From DQG towards DQG+T1+T2, one inequality at a time: triplet GaB, (6e, 8o)

The bond length is set to 2.03 Å. H is the Coulomb Hamiltonian of 6 electrons in the 8 natural orbitals of a ³A₂ CASSCF/def2-SVP solution, with 15 inner orbitals (8 a₁, 1 a₂, 3 b₁, 3 b₂) kept full. This finite model is defined by its integrals in double precision, and its lower bounds say nothing about the continuum.

Orbitals (C2v labels; main atomic weights):
1 (a₁): σ; Ga 4s 49%, B 2s 35%
2 (a₁): mixed σ; B 2s 38%, Ga 4s 30%, Ga 4p 23%
3 (b₁), 4 (b₂): π; B 2p 63%, Ga 4p 36%
5 (a₁): σ; B 2p 50%, Ga 4p 34%
6 (b₁), 7 (b₂): π*; Ga 4p 62%, B 2p 37%
8 (a₁): σ*; Ga 4p 37%, B 2p 31%, B 2s 16%

The determinant Φ with occupations |22110000⟩ and unpaired spins up lies at −1947.4839 hartree. E is H's lowest triplet eigenvalue, in millihartree (mEh) from there, and −E will be called the correlation energy. Starting from the DQG lower bound, how much does each short violated inequality of type T1 or T2 buy?

Energy bounds are rounded outwards (lower ones down, upper ones up). The gaps and percentages that follow come from the printed numbers.

⟨H⟩ is linear in the one- and two-electron density matrices (the moments), so its minimum under conditions that every state obeys is a lower bound, here certified in interval arithmetic. The minimizing moments are called the optimum. With annihilators a, occupations n = a†a and their total N, ⟨B†B⟩ ≥ 0 for any linear combination B of monomials aa (D), a†a† (Q) or a†a (G). For aaa (T1) or a†aa (T2), the three-electron terms cancel in ⟨B†B + BB†⟩ ≥ 0. With S_z = S = 1, the sum rules are ⟨X(N↑ − 4)⟩ = ⟨X(N↓ − 2)⟩ = ⟨XS₊⟩ = 0 for X = 1 or a†a.

Full CI (384 ³A₂ functions) gives a state Ψ with the leading weights |22110000⟩ 0.845, |20112000⟩ 0.050, |21011100⟩ 0.019, |21101010⟩ 0.019, |22000110⟩ 0.0077, |21111000⟩ 0.0065 and occupations 1.960, 1.798, 0.972, 0.972, 0.169, 0.054, 0.054, 0.020. Another triplet lies only about 28 mEh higher, so an optimum may resemble a mixture of states more than Ψ. Ψ proves E ≤ −95.436 and is numerically exact, so a lower bound's gap to that is its own slack. DQG gives E ≥ −116.46, a gap of 22% of the correlation energy, and DQG+T1+T2 gives E ≥ −96.845 (1.5%, in 8.4 s). Each step below finds a few monomials that expose a violation in the last optimum, imposes the condition on all their combinations (a small block of its matrix), and minimizes again. Progress is given as a share of the way from DQG to DQG+T1+T2. Moments are uncertified, and those of the DQG optimum include the occupations 1.924, 1.753, 0.917, 0.917, 0.322, 0.066, 0.066, 0.036.

Step 1. The optimum violates T2 on orbitals 1 [σ], 2 [mixed σ] and 5 [σ]. For B = a†₁↓a₅↑a₂↑ (braces are anticommutators), {B†, B} = (1−n₁↓)n₂↑n₅↑ + n₁↓(1−n₂↑)(1−n₅↑) = n₁↓ − n₁↓n₂↑ − n₁↓n₅↑ + n₂↑n₅↑ has the mean 0.014 in Ψ, but −0.010 in that optimum. Then E ≥ −116.38, up by 0.08, and 0.4% of the way.

Step 2. The optimum violates T1 on orbitals 1 [σ], 3, 4 [π] and 6, 7 [π*]. Take B₁ = a₄↑a₃↑a₁↓ and B₂ = a₇↑a₆↑a₁↓.
rounded mean of | Ψ | after step 1
{B₁†, B₁} = n₁↓n₃↑n₄↑ + (1−n₁↓)(1−n₃↑)(1−n₄↑) = 1 − n₁↓ − n₃↑ − n₄↑ + n₁↓n₃↑ + n₁↓n₄↑ + n₃↑n₄↑ | 0.918 | 0.789
{B₂†, B₂} = n₁↓n₆↑n₇↑ + (1−n₁↓)(1−n₆↑)(1−n₇↑) | 0.018 | 0.006
{B₁†, B₂} = [n₁↓ + (1−n₁↓)]a†₃↑a†₄↑a₇↑a₆↑ = a†₃↑a†₄↑a₇↑a₆↑ | 0.093 | 0.110
In the last column the cross term's size exceeds the Cauchy–Schwarz limit √(0.789×0.006) = 0.069. For B = B₁ − 5B₂, ⟨B†B + BB†⟩ = 0.789 + 25×0.006 − 10×0.110 = −0.161, against 0.438 in Ψ. Then E ≥ −116.29, up by 0.09, and 0.9% of the way.

Step 3. The optimum violates T2 on orbitals 1 [σ] and 2 [mixed σ]. For B = a†₁↓a₂↑a₁↑, {B†, B} = n₁↑(1−n₁↓)n₂↑ + (1−n₁↑)n₁↓(1−n₂↑) = n₁↓ − n₁↑n₁↓ + n₁↑n₂↑ − n₁↓n₂↑ has the mean 0.008 in Ψ, but −0.008 in that optimum. Then E ≥ −116.15, up by 0.14, and 1.6% of the way.

Step 4. The optimum violates T2 on orbitals 1 [σ], 2 [mixed σ] and 5 [σ]. Take B₁ = a†₁↓a₅↑a₂↑ and B₂ = a†₁↓a₂↑a₁↑.
rounded mean of | Ψ | after step 3
{B₁†, B₁} = (1−n₁↓)n₂↑n₅↑ + n₁↓(1−n₂↑)(1−n₅↑) = n₁↓ − n₁↓n₂↑ − n₁↓n₅↑ + n₂↑n₅↑ | 0.014 | 0.000
{B₂†, B₂} = n₁↑(1−n₁↓)n₂↑ + (1−n₁↑)n₁↓(1−n₂↑) | 0.008 | 0.000
{B₁†, B₂} = −[(1−n₁↓)n₂↑ − n₁↓(1−n₂↑)]a†₅↑a₁↑ = (n₁↓ − n₂↑)a†₅↑a₁↑ | −0.001 | −0.009
In the last column B₁ has a mean square of about zero, which by Cauchy–Schwarz leaves no room for such a cross term. For B = B₁ + B₂, ⟨B†B + BB†⟩ = 0.000 + 0.000 − 2×0.009 = −0.018, against 0.020 in Ψ. Then E ≥ −116.03, up by 0.12, and 2.2% of the way.

Step 5. The optimum violates T1 on orbitals 1 [σ], 4 [π] and 7 [π*]. For B = a₇↑a₄↑a₁↓, {B†, B} = n₁↓n₄↑n₇↑ + (1−n₁↓)(1−n₄↑)(1−n₇↑) = 1 − n₁↓ − n₄↑ − n₇↑ + n₁↓n₄↑ + n₁↓n₇↑ + n₄↑n₇↑ has the mean 0.008 in Ψ, but −0.006 in that optimum. Then E ≥ −116.02, up by 0.01, and 2.2% of the way.

Step 6. The optimum violates T1 on orbitals 1 [σ], 3 [π] and 6 [π*]. For B = a₆↑a₃↑a₁↓, {B†, B} = n₁↓n₃↑n₆↑ + (1−n₁↓)(1−n₃↑)(1−n₆↑) = 1 − n₁↓ − n₃↑ − n₆↑ + n₁↓n₃↑ + n₁↓n₆↑ + n₃↑n₆↑ has the mean 0.008 in Ψ, but −0.011 in that optimum. Then E ≥ −115.90, up by 0.12, and 2.9% of the way.

Step 7. The optimum violates T2 on orbitals 3, 4 [π] and 6, 7 [π*]. Take B₁ = a†₄↓a₄↑a₃↓ and B₂ = a†₆↑a₇↑a₄↑.
rounded mean of | Ψ | after step 6
{B₁†, B₁} = n₃↓n₄↑(1−n₄↓) + (1−n₃↓)(1−n₄↑)n₄↓ = n₄↓ + n₃↓n₄↑ − n₃↓n₄↓ − n₄↑n₄↓ | 0.013 | 0.029
{B₂†, B₂} = n₄↑(1−n₆↑)n₇↑ + (1−n₄↑)n₆↑(1−n₇↑) | 0.013 | −0.001
{B₁†, B₂} = −[n₄↑ + (1−n₄↑)]a†₃↓a†₆↑a₇↑a₄↓ = −a†₃↓a†₆↑a₇↑a₄↓ | 0.007 | 0.015
The last column's −0.001 for B₂ is already impossible, and the cross term makes it worse. For B = B₁ − 2B₂, ⟨B†B + BB†⟩ = 0.029 − 4×0.001 − 4×0.015 = −0.035, against 0.037 in Ψ. Then E ≥ −115.82, up by 0.08, and 3.3% of the way.

Step 8. The optimum violates T2 on orbitals 3, 4 [π] and 6, 7 [π*]. Take B₁ = a†₃↓a₄↓a₃↑ and B₂ = a†₇↑a₆↑a₃↑.
rounded mean of | Ψ | after step 7
{B₁†, B₁} = n₃↑(1−n₃↓)n₄↓ + (1−n₃↑)n₃↓(1−n₄↓) = n₃↓ − n₃↑n₃↓ + n₃↑n₄↓ − n₃↓n₄↓ | 0.013 | 0.032
{B₂†, B₂} = n₃↑n₆↑(1−n₇↑) + (1−n₃↑)(1−n₆↑)n₇↑ | 0.013 | 0.000
{B₁†, B₂} = [n₃↑ + (1−n₃↑)]a†₄↓a†₇↑a₆↑a₃↓ = a†₄↓a†₇↑a₆↑a₃↓ | −0.007 | −0.014
In the last column B₂ has a mean square of about zero, which by Cauchy–Schwarz leaves no room for such a cross term. For B = B₁ + 2B₂, ⟨B†B + BB†⟩ = 0.032 + 4×0.000 − 4×0.014 = −0.024, against 0.037 in Ψ. Then E ≥ −115.77, up by 0.05, and 3.5% of the way.

Some later steps, taken in the same way:
step | type | the block's lowest eigenvalue | E ≥ | of the way | gap over −E
10 | T2 | −0.0036 | −115.64 | 4.2% | 21%
15 | T1 | −0.0027 | −115.42 | 5.3% | 21%
20 | T1 | −0.0031 | −115.19 | 6.5% | 21%
30 | T2 | −0.0017 | −114.89 | 8.0% | 20%
40 | T1 | −0.0029 | −114.48 | 10% | 20%

At step 10, withdrawing the block of step 1, 2, 3, 4, 5, 6, 7 or 8 would cost under 0.01, 0.18, under 0.01, 0.04, under 0.01, under 0.01, 0.04 or 0.04 mEh. After step 40, the whole matrices still have an eigenvalue of −0.017 in T1 and −0.030 in T2.